A ground-state mean from energy bounds: a compass model in a field on a star with three arms

Each site has a spin ½ with Pauli matrices X, Y, Z, and a string is a product of these. Enclose ⟨O⟩ in any ground state, for
  (a) H = −Y₁Y₂ − Z₁Z₃ − X₁X₄ − 2Z₁ − 2Z₂ − 2Z₃ − 2Z₄
    O = Z₁ + Z₂ + Z₃ + Z₄
  (b) H = −Y₁Y₂ − Z₁Z₃ − X₁X₄ − Y₁ − Y₂ − Y₃ − Y₄
    O = X₁X₄
  (c) H = −Y₁Y₂ − 3Z₁Z₃ − X₁X₄ − Y₁ − 2Y₂ − Y₃ − Y₄
    O = Y₁ + Y₂ + Y₃ + Y₄

Bounds are rounded outwards (lower ones down, upper ones up). Percentages come from the rounded numbers as printed.

(a) For an upper bound, start from the state with Z₁ = Z₂ = Z₃ = Z₄ = 1. With c = cos θ and s = sin θ, U = exp(iθG/2) has U†PU = cP + i·sPG if P anticommutes with G. Apply U in turn for
  G = Y₁X₄, c₁ = 40/41, s₁ = −9/41
  G = X₁Y₂, c₂ = 40/41, s₂ = 9/41
Only products of the fixed strings have nonzero means in the starting state, so ⟨Y₁Y₂⟩ = c₁s₂ = 360/1681, ⟨Z₁Z₃⟩ = ⟨Z₁⟩ = c₁c₂ = 1600/1681, ⟨X₁X₄⟩ = −s₁ = 9/41, ⟨Z₂⟩ = c₂ = 40/41, ⟨Z₃⟩ = 1, ⟨Z₄⟩ = c₁ = 40/41. This gives ⟨H⟩ = −360/1681 − 1600/1681 − 9/41 − 2·(1600/1681) − 2·(40/41) − 2 − 2·(40/41) ≤ −9.1915.

If K = H + λO has ⟨K⟩ ≥ L in every state, then in a ground state λ⟨O⟩ is at least L minus the trial energy.

For λ = 1/2, K = −Y₁Y₂ − Z₁Z₃ − X₁X₄ − (3/2)Z₁ − (3/2)Z₂ − (3/2)Z₃ − (3/2)Z₄. On any set of mutually anticommuting strings P, Σ⟨P⟩² ≤ 1, because the operator Σ⟨P⟩P has the mean Σ⟨P⟩² and squares to that same number. These inequalities can be added with weights. The weighted sets
  3 × {Y₁Y₂, Z₂}
  3 × {Z₃}
  2 × {Y₁Y₂, Z₁Z₃, X₁X₄}
  3 × {Y₁Y₂, X₁X₄, Z₁}
  3 × {X₁X₄, Z₄}
add up to 8⟨Y₁Y₂⟩² + 2⟨Z₁Z₃⟩² + 8⟨X₁X₄⟩² + 3⟨Z₁⟩² + 3⟨Z₂⟩² + 3⟨Z₃⟩² + 3⟨Z₄⟩² ≤ 14. By Cauchy–Schwarz, with each squared coupling divided by its coefficient in that sum,
  ⟨K⟩² ≤ 14·(1/8 + 1/2 + 1/8 + (9/4)/3 + (9/4)/3 + (9/4)/3 + (9/4)/3) = 105/2,
so ⟨O⟩ ≥ (−√(105/2) + 9.1915)/(1/2) ≥ 3.891.

For λ = −1/2, K = −Y₁Y₂ − Z₁Z₃ − X₁X₄ − (5/2)Z₁ − (5/2)Z₂ − (5/2)Z₃ − (5/2)Z₄. The weighted sets
  5 × {Y₁Y₂, Z₂}
  5 × {Z₃}
  2 × {Y₁Y₂, Z₁Z₃, X₁X₄}
  5 × {Y₁Y₂, X₁X₄, Z₁}
  5 × {X₁X₄, Z₄}
add up to 12⟨Y₁Y₂⟩² + 2⟨Z₁Z₃⟩² + 12⟨X₁X₄⟩² + 5⟨Z₁⟩² + 5⟨Z₂⟩² + 5⟨Z₃⟩² + 5⟨Z₄⟩² ≤ 22. By Cauchy–Schwarz,
  ⟨K⟩² ≤ 22·(1/12 + 1/2 + 1/12 + (25/4)/5 + (25/4)/5 + (25/4)/5 + (25/4)/5) = 374/3,
so ⟨O⟩ ≤ (√(374/3) − 9.1915)/(1/2) ≤ 3.948.

Hence 3.891 ≤ ⟨O⟩ ≤ 3.948, which is 0.71% of [−4, 4]. Numerically (uncertified) ⟨O⟩ ≈ 3.925.

(b) For an upper bound, start from the state with Y₁ = Y₂ = Y₃ = Y₄ = 1. Apply U in turn for
  G = Z₁X₃, c₁ = 24/25, s₁ = −7/25
  G = X₁Z₄, c₂ = 24/25, s₂ = 7/25
Then ⟨Y₁Y₂⟩ = ⟨Y₁⟩ = c₁c₂ = 576/625, ⟨Z₁Z₃⟩ = −s₁c₂ = 168/625, ⟨X₁X₄⟩ = s₂ = 7/25, ⟨Y₂⟩ = 1, ⟨Y₃⟩ = c₁ = 24/25, ⟨Y₄⟩ = c₂ = 24/25. This gives ⟨H⟩ = −576/625 − 168/625 − 7/25 − 576/625 − 1 − 24/25 − 24/25 = −5.312.

For λ = 1/2, K = −Y₁Y₂ − Z₁Z₃ − (1/2)X₁X₄ − Y₁ − Y₂ − Y₃ − Y₄. The weighted sets
  1 × {Y₂}
  1 × {Z₁Z₃, Y₃}
  1 × {Y₁Y₂, Z₁Z₃, X₁X₄}
  1 × {Z₁Z₃, X₁X₄, Y₁}
  1 × {X₁X₄, Y₄}
add up to ⟨Y₁Y₂⟩² + 3⟨Z₁Z₃⟩² + 3⟨X₁X₄⟩² + ⟨Y₁⟩² + ⟨Y₂⟩² + ⟨Y₃⟩² + ⟨Y₄⟩² ≤ 5. By Cauchy–Schwarz,
  ⟨K⟩² ≤ 5·(1 + 1/3 + (1/4)/3 + 1 + 1 + 1 + 1) = 325/12,
so ⟨O⟩ ≥ (−√(325/12) + 5.312)/(1/2) ≥ 0.215.

For λ = −1/2, K = −Y₁Y₂ − Z₁Z₃ − (3/2)X₁X₄ − Y₁ − Y₂ − Y₃ − Y₄. The weighted sets
  1 × {Y₂}
  1 × {Z₁Z₃, Y₃}
  1 × {Y₁Y₂, Z₁Z₃, X₁X₄}
  1 × {Z₁Z₃, X₁X₄, Y₁}
  1 × {X₁X₄, Y₄}
add up to ⟨Y₁Y₂⟩² + 3⟨Z₁Z₃⟩² + 3⟨X₁X₄⟩² + ⟨Y₁⟩² + ⟨Y₂⟩² + ⟨Y₃⟩² + ⟨Y₄⟩² ≤ 5. By Cauchy–Schwarz,
  ⟨K⟩² ≤ 5·(1 + 1/3 + (9/4)/3 + 1 + 1 + 1 + 1) = 365/12,
so ⟨O⟩ ≤ (√(365/12) − 5.312)/(1/2) ≤ 0.407.

Hence 0.215 ≤ ⟨O⟩ ≤ 0.407, which is 9.6% of [−1, 1]. Numerically ⟨O⟩ ≈ 0.302.

(c) For an upper bound, take these blocks side by side (unnormalized, with Z = 1 on ↑):
  −5i|↑↑↑⟩ + 6|↑↑↓⟩ + 2|↑↓↑⟩ + 3i|↑↓↓⟩ + 3|↓↑↑⟩ + 2i|↓↑↓⟩ + 6i|↓↓↑⟩ − 5|↓↓↓⟩ on sites 1, 3 and 4, with ⟨Y₁⟩ = 27/37, ⟨Y₃⟩ = 28/37, ⟨Y₄⟩ = 36/37, ⟨X₁X₄⟩ = 8/37, ⟨Z₁Z₃⟩ = 24/37
  |↑⟩ + i|↓⟩ on site 2, with ⟨Y₂⟩ = 1
A term's mean is the product of its parts' means in the blocks. This gives ⟨H⟩ = −27/37 − 3·(24/37) − 8/37 − 27/37 − 2 − 28/37 − 36/37 = −272/37 ≤ −7.3513.

For λ = 1/2, K = −Y₁Y₂ − 3Z₁Z₃ − X₁X₄ − (1/2)Y₁ − (3/2)Y₂ − (1/2)Y₃ − (1/2)Y₄. The weighted sets
  3 × {Y₂}
  2 × {Z₁Z₃, Y₃}
  4 × {Y₁Y₂, Z₁Z₃, X₁X₄}
  2 × {Z₁Z₃, X₁X₄, Y₁}
  1 × {X₁X₄, Y₄}
add up to 4⟨Y₁Y₂⟩² + 8⟨Z₁Z₃⟩² + 7⟨X₁X₄⟩² + 2⟨Y₁⟩² + 3⟨Y₂⟩² + 2⟨Y₃⟩² + ⟨Y₄⟩² ≤ 12. By Cauchy–Schwarz,
  ⟨K⟩² ≤ 12·(1/4 + 9/8 + 1/7 + (1/4)/2 + (9/4)/3 + (1/4)/2 + (1/4)/1) = 465/14,
so ⟨O⟩ ≥ (−√(465/14) + 7.3513)/(1/2) ≥ 3.176.

For λ = −1/2, K = −Y₁Y₂ − 3Z₁Z₃ − X₁X₄ − (3/2)Y₁ − (5/2)Y₂ − (3/2)Y₃ − (3/2)Y₄. The weighted sets
  8 × {Y₂}
  6 × {Z₁Z₃, Y₃}
  4 × {Y₁Y₂, Z₁Z₃, X₁X₄}
  6 × {Z₁Z₃, X₁X₄, Y₁}
  5 × {X₁X₄, Y₄}
add up to 4⟨Y₁Y₂⟩² + 16⟨Z₁Z₃⟩² + 15⟨X₁X₄⟩² + 6⟨Y₁⟩² + 8⟨Y₂⟩² + 6⟨Y₃⟩² + 5⟨Y₄⟩² ≤ 29. By Cauchy–Schwarz,
  ⟨K⟩² ≤ 29·(1/4 + 9/16 + 1/15 + (9/4)/6 + (25/4)/8 + (9/4)/6 + (9/4)/5) = 39817/480,
so ⟨O⟩ ≤ (√(39817/480) − 7.3513)/(1/2) ≤ 3.514.

Hence 3.176 ≤ ⟨O⟩ ≤ 3.514, which is 4.2% of [−4, 4]. Numerically ⟨O⟩ ≈ 3.376.